BH⁵⁺ at a bond length of 0.8, lowest π state: a two-sided bound from Temple's inequality, and the terms that raise the lower bound

An electron moves around two fixed nuclei on the z axis: A, of charge 5, at z = −0.4, and B, of charge 1, at z = 0.4. The boron nucleus is A, not B. The electron's distances are a from A and b from B. E is the lowest level with angular momentum 1 about the z axis. In atomic units, without the constant Coulomb energy between A and B,
  H = −∇²/2 + V, with V = −5/a − 1/b.
The task is to bound E from both sides, without a basis set. Proved bounds are rounded outwards at each step, starting from unrounded values. The window and the final percentages come from the printed energies, and a number after “at most” is rounded up.

The configurations are |a − b| ≤ 0.8 ≤ a + b. Let c = (a² + b² − 0.64)/(2ab), the cosine of the angle between the directions to A and B. The lowest state is unique and has no nodes beyond those that its symmetry forces, so it is χ times a function of a and b, where χ = x + iy. As ∇²χ = 0, ∇²(χf) = χΔf, where Δf = ∇²f + 2∇χ·∇f/χ. Then
  |∇a|² = 1, |∇b|² = 1, ∇a·∇b = c, Δa = 4/a, Δb = 4/b.

Let E₁ be the next level among states of this form, or the start of their continuum if there is none. On these states (H − E)(H − E₁) ≥ 0, as no level lies between. For a trial state with mean ⟨H⟩ < E₁ and variance σ² = ⟨H²⟩ − ⟨H⟩², that gives
  ⟨H⟩ − σ²/(E₁ − ⟨H⟩) ≤ E ≤ ⟨H⟩ (Temple's inequality).
E₁ may be replaced by a proved lower bound that is still above ⟨H⟩, but not by a variational estimate, which is too high. So first bound E₁ from below.

Give the nuclei shares κ₁ and κ₂ of the kinetic energy, with κ₁ + κ₂ = 1. The two parts are hydrogen-like, with levels −25/(2κ₁n²) and −1/(2κ₂n²) for n ≥ 2. At the best split, these add up to −(5/n₁ + 1/n₂)²/2. By Weyl's inequality, n₁ = n₂ = 2 bounds the lowest level, and n₁ = 3, n₂ = 2 the second. This proves E₁ ≥ −169/72 ≥ −2.35.

That argument ignores how much the two nuclei's lowest orbitals overlap. The Birman–Schwinger principle uses it. Let T = (k² − ∇²)/2. The eigenvalues of T⁻¹(1/a) are 1/(kn) for n ≥ 2, and the largest belongs to the Sturmian χ exp(−ka). So in the inner product ⟨f|T|g⟩,
  kT⁻¹(5/a + 1/b) ≤ 2 + (5Π₁ + Π₂)/6,
where Π₁ and Π₂ project on the two nuclei's Sturmians. Their overlap is O = (1 + w + w²/3) exp(−w), with w = 0.8k, so the second largest eigenvalue of 5Π₁ + Π₂ is Λ = 3 − √(4 + 5O²). At most one level lies below −k²/2 if 2 + Λ/6 ≤ k. Iterate, working from unrounded values and rounding k up:
  k | O | Λ | 2 + Λ/6
  2.17 | 0.6592 | 0.5155 | 2.0859
  2.09 | 0.6771 | 0.4916 | 2.0819
The condition holds at k = 2.09, which proves E₁ ≥ −2.19.

The better of these is E₁ ≥ −2.19. Now take ψ = χP exp(−S). For any function g,
  H(χg exp(−S)) = χ(Wg + ∇S·∇g − Δg/2) exp(−S), with W = V + ΔS/2 − |∇S|²/2.
The variance is the mean square of Hψ/ψ − ⟨H⟩, the deviation of the local energy. Each round shows how much of it lies in a few regions, but chooses its term by scanning a fixed list of 18 terms for P and 3 for S. A constant in a denominator is tried at two values, and the better is used. Terms are ranked by the lower bound that they give. The best term, one of the next four, the one with the lowest ⟨H⟩ and a few drawn at random are shortlisted and optimized more thoroughly, and the best of them is kept. A large variational calculation, which is no part of the proof, is done first to set the regions and the constants, to measure gains and to judge when to stop.
The tables below are only computed. Those of the shortlists use unrounded values, and leave out near-ties with the best. For each state that is kept, P is optimized again after S is rounded, and ⟨H⟩ and σ² are enclosed by quadrature with rigorous error bounds.

Start with S = 2.46a + 0.28b and P = 1. The local energy is
  W = −0.08/a − 0.44/b − 3.065 − 0.6888c,
so its mean and variance follow from those of its terms, which are shown rounded:
  term | mean | covariances with the terms so far
  1/a | 1.3239279 | 0.5611
  1/b | 0.9652234 | 0.1143, 0.1632
  c | 0.6709134 | −0.1242, −0.0898, 0.07686
Then ⟨H⟩ ≈ −4.057738 and σ² ≤ 0.0116. Temple's correction is at most 0.0116/1.86 ≤ 0.00624, which proves −4.06398 ≤ E ≤ −4.05773.

Round 1. Of four regions, which may overlap, those with the most variance are:
  region | probability | share of σ² | mean deviation there
  a < 0.4 | 6% | 20% | −0.01
  b < 0.5 | 2% | 43% | −0.28
  c < 0.2 | 7% | 28% | 0.08
With S = αa + βb, some shortlisted terms for P have these values of ∇S·∇g − Δg/2:
  g = (a − b)²: −4(a − b)/a + 4(a − b)/b + 2(c − 1) + 2α(1 − c)(a − b) + 2β(a − b)(c − 1)
  g = b(a − b)²: −2a²/b + 10a + 4b²/a − 14b − 2ac + 4bc + 2αab − 2αb² + βa² − 4βab + 3βb² + αa²c − 4αabc + 3αb²c + 2βabc − 2βb²c
  g = b²: −5 + 2βb + 2αbc
With all the parameters optimized again for each shortlisted term:
  term | its coefficient | ⟨H⟩ | σ² | lower bound
  (a − b)² in P | 0.085 | −4.058463 | 0.00239 | −4.05974
  b(a − b)² in P | 0.071 | −4.058310 | 0.00562 | −4.06132
  b² in P | 0.037 | −4.055508 | 0.0150 | −4.06356
  (a − b)² in S | −0.082 | −4.058458 | 0.00243 | −4.05976
Keep (a − b)² in P. Rounded, S = 2.4a + 0.33b and P = 1 + 0.085(a − b)².
Then ⟨H⟩ ≈ −4.058365 and σ² ≤ 0.00259. Temple's correction is at most 0.00259/1.86 ≤ 0.00140, which proves −4.05977 ≤ E ≤ −4.05836.

Round 2. Of four regions, which may overlap, those with the most variance are:
  region | probability | share of σ² | mean deviation there
  a < 0.4 | 6% | 9% | −0.022
  b < 0.5 | 2% | 9% | −0.005
  a > 1.5 | 10% | 35% | 0.091
With S = αa + βb, some shortlisted terms for P have these values of ∇S·∇g − Δg/2:
  g = a²: −5 + 2αa + 2βac
  g = (a − b)⁴: −8(a − b)³/a + 8(a − b)³/b + 12(a − b)²(c − 1) + 4α(1 − c)(a − b)³ + 4β(a − b)³(c − 1)
  g = 1/(1 + a + b): 2/(a(1 + a + b)²) + 2/(b(1 + a + b)²) − α(1 + c)/(1 + a + b)² − β(1 + c)/(1 + a + b)² − 2(1 + c)/(1 + a + b)³
  g = a: −2/a + α + βc
  g = (a + b)³: −6(a + b)²/a − 6(a + b)²/b − 6(1 + c)(a + b) + 3α(1 + c)(a + b)² + 3β(1 + c)(a + b)²
With all the parameters optimized again for each shortlisted term:
  term | its coefficient | ⟨H⟩ | σ² | lower bound
  (a − b)³ in S | −0.018 | −4.0584683 | 0.00217 | −4.059630
  a² in P | −0.032 | −4.0588868 | 9.87×10⁻⁴ | −4.059415
  (a − b)⁴ in P | −0.010 | −4.0584657 | 0.00235 | −4.059721
  1/(1 + a + b) in P | −0.17 | −4.0591227 | 2.75×10⁻⁴ | −4.059270
  a in P | −0.20 | −4.0588544 | 0.00108 | −4.059431
  (a + b)³ in P | −0.0012 | −4.0589942 | 0.00105 | −4.059554
Keep 1/(1 + a + b) in P. Rounded, S = 2.437a + 0.37b and P = 1 + 0.078(a − b)² − 0.18/(1 + a + b).
Then ⟨H⟩ ≈ −4.0591238 and σ² ≤ 2.78×10⁻⁴. Temple's correction is at most 2.78×10⁻⁴/1.86 ≤ 1.50×10⁻⁴, which proves −4.059274 ≤ E ≤ −4.059123.

Round 3. Of four regions, which may overlap, those with the most variance are:
  region | probability | share of σ² | mean deviation there
  a < 0.4 | 6% | 21% | −0.013
  b < 0.5 | 2% | 38% | 0.003
  c < 0.2 | 7% | 31% | −0.003
With S = αa + βb, some shortlisted terms for P have these values of ∇S·∇g − Δg/2:
  g = (a − b)³: −6(a − b)²/a + 6(a − b)²/b + 6(a − b)(c − 1) + 3α(1 − c)(a − b)² + 3β(a − b)²(c − 1)
  g = (a + b)²: −4(a + b)/a − 4(a + b)/b − 2(1 + c) + 2α(1 + c)(a + b) + 2β(1 + c)(a + b)
With all the parameters optimized again for each shortlisted term:
  term | its coefficient | ⟨H⟩ | σ² | lower bound
  b(a − b)² in P | −0.018 | −4.05910758 | 2.01×10⁻⁴ | −4.0592150
  (a − b)³ in P | 0.017 | −4.05913514 | 4.50×10⁻⁵ | −4.0591592
  (a − b)⁴ in S | 0.0091 | −4.05912551 | 2.34×10⁻⁴ | −4.059251
  (a + b)² in P | −0.0021 | −4.05913229 | 2.48×10⁻⁴ | −4.059265
  b² in P | no gain (meaning under about 1% of what is left to gain)
Keep (a − b)³ in P. Rounded, S = 2.442a + 0.363b and P = 1 + 0.086(a − b)² − 0.173/(1 + a + b) + 0.017(a − b)³.
Then ⟨H⟩ ≈ −4.05913643 and σ² ≤ 4.30×10⁻⁵. Temple's correction is at most 4.30×10⁻⁵/1.86 ≤ 2.32×10⁻⁵, which proves −4.0591597 ≤ E ≤ −4.0591364.

Round 4. Of four regions, which may overlap, those with the most variance are:
  region | probability | share of σ² | mean deviation there
  b < 0.5 | 2% | 18% | within ±0.0005
  a > 1.5 | 9% | 41% | 0.011
  c < 0.2 | 7% | 16% | −0.0023
With S = αa + βb, some shortlisted terms for P have these values of ∇S·∇g − Δg/2:
  g = (a − b)⁶: −12(a − b)⁵/a + 12(a − b)⁵/b + 30(a − b)⁴(c − 1) + 6α(1 − c)(a − b)⁵ + 6β(a − b)⁵(c − 1)
  g = ab: −2a/b − 2b/a − c + αb + βa + αac + βbc
  g = 1/(0.5 + b): 2/(b(0.5 + b)²) − β/(0.5 + b)² − αc/(0.5 + b)² − 1/(0.5 + b)³
  g = a(a − b)²: 4a²/b − 14a − 2b²/a + 10b + 4ac − 2bc + 3αa² − 4αab + αb² − 2βa² + 2βab − 2αa²c + 2αabc + 3βa²c − 4βabc + βb²c
With all the parameters optimized again for each shortlisted term:
  term | its coefficient | ⟨H⟩ | σ² | lower bound
  a² in P | −0.0058 | −4.05914067 | 2.66×10⁻⁵ | −4.0591549
  (a − b)⁴ in P | 0.0063 | −4.05913550 | 3.30×10⁻⁵ | −4.0591532
  (a − b)⁶ in P | 0.0057 | −4.05913573 | 3.52×10⁻⁵ | −4.0591545
  ab in P | −0.0088 | −4.05914481 | 1.72×10⁻⁵ | −4.0591540
  1/(0.5 + b) in P | no gain
  a(a − b)² in P | 0.0041 | −4.05913618 | 4.09×10⁻⁵ | −4.0591581
Keep (a − b)⁴ in P, although ab in P gives a lower ⟨H⟩. Rounded, S = 2.443a + 0.362b and P = 1 + 0.084(a − b)² − 0.173/(1 + a + b) + 0.02(a − b)³ + 0.006(a − b)⁴.
Then ⟨H⟩ ≈ −4.05913683 and σ² ≤ 3.07×10⁻⁵. Temple's correction is at most 3.07×10⁻⁵/1.86 ≤ 1.66×10⁻⁵, which proves −4.0591535 ≤ E ≤ −4.0591368.
The last table's best bound is within the search's tolerance of the large calculation's E, so stop here.

The window is 1.7×10⁻⁵ wide, at most 4.2×10⁻⁶ of the binding energy below the continuum for this symmetry at 0. The large variational calculation gives E ≈ −4.0591462 and E₁ ≤ −1.99 (computed). So 44% of the window lies below E, and a better bound on E₁ could cut Temple's correction by at most 10%.